Gap between bands −3 and −2 of a Dirac cone in a square superlattice with plane group p4

In the infinite plane, H = σ·p + U + mσz with p = −i∇ and

U = −0.3 C₂
m = 0.3 + C₁
C₁ = cos x cos y
C₂ = cos(2x − y) + cos(x + 2y)

The coordinates are the phases of the reciprocal basis vectors b₁ and b₂, the second anticlockwise of the first, and energies are in units of ħ|b₁| times the cone's velocity. Reciprocal vectors G = (h, j) have integer entries, and |G|² = h² + j². Number the bands in order as …, −1, 1, …, continuing from the bare cones. Bound Δ = min E₋₂(k) − max E₋₃(k).

Bounds, including those on ‖W‖ and |k| below, are rounded outwards (lower ones down, upper ones up). Percentages and bounds on Δ come from the printed numbers.

Subdivision and term-by-term estimates bound the two entries of W = U + mσz: −0.78 ≤ 0.3 + C₁ − 0.3 C₂ ≤ 1.9 and −1.9 ≤ −0.3 − C₁ − 0.3 C₂ ≤ 0.78. So ‖W‖ ≤ 1.9.

H has no lowest level, so a truncated matrix A gives no bound by itself. In the window |E| < 1.3, and for |k| ≤ 0.708, an omitted wave keeps a margin d = |G| − 0.708 − 1.9 − 1.3. If every d is positive, the omitted block of H − E has an inverse between ±1/d, even while W is being switched on. So by the Schur complement, with N states kept, bands −3 and −2 lie between levels N/2 − 2 and N/2 − 1 of A − R and the same levels of A + R, where R = Σ W|p⟩⟨p|W/d over the omitted states. A bound counts only if it falls inside the window. Where a coarse search puts the edges:

states | least d | E₋₃ at Γ, in A | certified | E₋₂ at Γ, in A | certified
18 | (√4 − 0.708) − 3.2 ≈ −1.91 | −0.8914 | no bound | −0.7548 | no bound
42 | (√8 − 0.708) − 3.2 ≈ −1.08 | −0.9109 | no bound | −0.7819 | no bound
90 | (√16 − 0.708) − 3.2 ≈ 0.09 | −0.8934 | [−0.901, −0.883] | −0.7639 | [−0.770, −0.756]
162 | (√26 − 0.708) − 3.2 ≈ 1.19 | −0.89307 | [−0.89316, −0.89298] | −0.76364 | [−0.76374, −0.76354]
274 | (√45 − 0.708) − 3.2 ≈ 2.80 | −0.89305 | [−0.89305, −0.89304] | −0.76361 | [−0.76362, −0.76361]

In A, E₋₃ is too low with 42, 90 or 162 states and too high with 18 states, and E₋₂ is too low with 42, 90 or 162 states and too high with 18 states. The lattice's symmetries, with the spin turned to match, leave 1/4 of the zone, a triangle with corners Γ = (0, 0), M = (1/2, 1/2) and M′ = (1/2, −1/2).

k | bare cones | E₋₃ | E₋₂
Γ | −1.00, −1.00 | [−0.894, −0.893] | [−0.764, −0.763]
(1/2, 0) | −1.12, −0.50 | [−1.072, −1.071] | [−0.504, −0.503]
M | −0.71, −0.71 | [−0.943, −0.942] | [−0.573, −0.572]

A is affine in k. On a triangle, the top Ritz value of A + R in the centre's states up to band −3 is convex, and so greatest at a corner. Six triangles give E₋₃ ≤ −0.856:

corners | top Ritz value there
Γ, (1/4, 0), (1/4, −1/4) | −0.856, −0.955, −0.944
Γ, (1/4, 1/4), (1/4, 0) | −0.856, −0.944, −0.955
(1/4, −1/4), (1/2, 0), M′ | −0.939, −1.035, −0.880
(1/4, 0), (1/4, 1/4), (1/2, 0) | −0.965, −0.920, −1.057
(1/4, 0), (1/2, 0), (1/4, −1/4) | −0.965, −1.058, −0.920
(1/4, 1/4), M, (1/2, 0) | −0.939, −0.880, −1.032

For E₋₂, add to A − R a large multiple of the projector on the centre's states up to band −3. By its rank, the least eigenvalue is still at most the level that bounds E₋₂. That is concave, and so least at a corner. Six triangles give E₋₂ ≥ −0.806:

corners | least eigenvalue there
Γ, (1/4, 0), (1/4, −1/4) | −0.806, −0.679, −0.644
Γ, (1/4, 1/4), (1/4, 0) | −0.806, −0.644, −0.680
(1/4, −1/4), (1/2, 0), M′ | −0.646, −0.543, −0.627
(1/4, 0), (1/4, 1/4), (1/2, 0) | −0.666, −0.668, −0.517
(1/4, 0), (1/2, 0), (1/4, −1/4) | −0.666, −0.518, −0.667
(1/4, 1/4), M, (1/2, 0) | −0.646, −0.627, −0.543

Conversely, E₋₃ ≥ −0.89305 at Γ and E₋₂ ≤ −0.76361 there too, so Δ ≤ 0.12944. The slack is the distance to that, as a share of its size. Now bisect the worst cell repeatedly, each half keeping its parent's bound if that is better.

triangles | max E₋₃ ≤ | min E₋₂ ≥ | Δ ≥ | slack | time
6 + 6 | −0.856 | −0.806 | 0.050 | 61% | 1.8 s
24 + 24 | −0.89269 | −0.76381 | 0.12888 | 0.43% | 7.2 s
100 + 24 | −0.89304 | −0.76381 | 0.12923 | 0.16% | 18 s

So 0.12923 ≤ Δ ≤ 0.12944. Discarding the cells whose bounds rule them out puts the maximum within 0.00098 of Γ and the minimum within 0.016 of Γ, up to symmetry.